Partition function of an Ising spin glass on a sawtooth ring of 9 triangles

Spins σ = ±1 on sites a to r have H = −ΣJσσ′ over 27 bonds.
J = 1: ab, ce, de, eg, km, pq
J = −1: ac, gh, gi, hi, jk, mn, mo, no, op, oq
J = 2: aq, ar, bc, cd, ik, kl, lm, qr
J = −2: ef, fg, ij
Bound ln Z at kT = 2.

Bounds are rounded outwards (lower ones down, upper ones up), and the gaps between them come from the printed numbers.

As a trial state, keep only the tree aq, bc, cd, ce, ef, fg, gi, hi, ij, ik, kl, lm, mo, no, oq, pq, qr. Correlations multiply along it, with t₁ = tanh(1/2) = 0.4621 and t₂ = tanh(1) = 0.7616, so the other bonds' J⟨σσ⟩ are: ab via qomlkigfec, −t₁⁴t₂⁷; ac via qomlkigfe, t₁⁴t₂⁶; ar via q, 2t₂²; de via c, t₁t₂; eg via f, t₂²; gh via i, −t₁²; jk via i, t₂²; km via l, t₂²; mn via o, −t₁²; op via q, t₁². Gibbs–Bogoliubov adds (−t₁² + t₁t₂ + 5t₂² + t₁⁴t₂⁶ − t₁⁴t₂⁷)/T to 18 ln 2 + 10 ln cosh(1) + 7 ln cosh(1/2), so ln Z ≥ 19.175. Retuning the tree's correlations gives 19.749, with ce moving most, to 0.74.

If a random tree contains each bond with probability ρ, then H is the mean of tree models with couplings J/ρ, and convexity bounds ln Z from above. With the two trees
ab, aq, bc, cd, ce, eg, fg, gh, gi, ik, jk, kl, km, mn, mo, op, qr
ac, aq, ar, bc, cd, de, ef, fg, hi, ij, ik, kl, lm, mn, no, oq, pq
equally likely, ln Z ≤ 18 ln 2 + (27/2) ln cosh(1) + (5/2) ln cosh(2) + ln cosh(1/2) ≤ 21.766. Weighting all spanning trees by Π|J| makes ρ = |J| times the effective resistance: it runs from about 0.45 on eg to about 0.78 on bc. The unrounded values give 21.661.

Any n sites can hold Σρ ≤ n − 1, and within that limit the best ρ evens out |J|/ρ. Taking the densest part each time, and then contracting it, gives aq, ar, qr, with Σ|J| = 6 for two tree bonds; then the bonds among i, j, k, l, m, with Σ|J| = 10 for four tree bonds; then ef, eg, fg, with Σ|J| = 5 for two tree bonds; then ab, ac, bc, cd, ce, de, with Σ|J| = 8 for four tree bonds; then the rest, with Σ|J| = 9 for five tree bonds. So ln Z ≤ 18 ln 2 + 2 ln cosh(3/2) + 6 ln cosh(5/4) + 4 ln cosh(1) + 5 ln cosh(9/10) ≤ 21.537, whatever the signs.

Splitting Z by the relative signs of some spins merges them into one, which feels the sum of their fields. Each line bounds one branch's ln Z with its own best ρ, after any constant ΣJσσ′/T among the merged spins.
b = c: field 2d + e; 1 + 17 ln 2 + 2 ln cosh(3/2) + 6 ln cosh(5/4) + 2 ln cosh(1) + 6 ln cosh(3/4) ≤ 20.726
b = −c: field 2a − 2d − e; −1 + 17 ln 2 + 2 ln cosh(3/2) + 6 ln cosh(5/4) + 3 ln cosh(1) + 5 ln cosh(9/10) ≤ 19.410
b = c = d: field 2e; 2 + 16 ln 2 + 2 ln cosh(3/2) + 6 ln cosh(5/4) + ln cosh(1) + 6 ln cosh(3/4) ≤ 20.5991
b = c = −d: field 0; 16 ln 2 + 2 ln cosh(3/2) + 6 ln cosh(5/4) + 6 ln cosh(3/4) ≤ 18.1653
b = −c = d: field 2a; −2 + 16 ln 2 + 2 ln cosh(3/2) + 6 ln cosh(5/4) + ln cosh(1) + 6 ln cosh(3/4) ≤ 16.5991
b = −c = −d: field 2a − 2e; 16 ln 2 + 2 ln cosh(3/2) + 6 ln cosh(5/4) + 2 ln cosh(1) + 5 ln cosh(9/10) ≤ 19.2825
The table sums Z over these branches and those of further splits, giving each its own retuned tree for the lower bound. The spins are picked greedily for the upper bound, in an untimed search. Gaps are relative to ln Z − 18 ln 2, which by enumeration is 7.633.
spins merged | ln Z ≥ | ln Z ≤ | gap | time
bc | 19.804 | 20.964 | 15% | 0.2 s
bcd | 19.827 | 20.917 | 14% | 0.3 s
bcdf | 19.835 | 20.886 | 14% | 0.6 s
bcdfe | 19.837 | 20.874 | 14% | 1 s
bcdfeg | 19.838 | 20.875 | 14% | 2 s
bcdfegh | 19.933 | 20.586 | 8.6% | 3 s
bcdfeghj | 19.934 | 20.604 | 8.8% | 6 s

Of nine rings of 3 bonds, abc, ghi and mno are frustrated. Enumeration gives the levels −32 (×18), −30 (×10), −28 (×84), −26 (×190), … and ln Z = 20.110. Bethe's choice ρ = 1 gives 19.170, which the bounds already show to be too low. At other temperatures, without branching, ln Z is bounded as follows.
T | tree ≥ | exact | reweighted ≤
8 | 12.88 | 12.98 | 13.16
4 | 14.28 | 14.52 | 15.07
1 | 34.54 | 35.07 | 38.95
1/2 | 66.12 | 66.90 | 76.70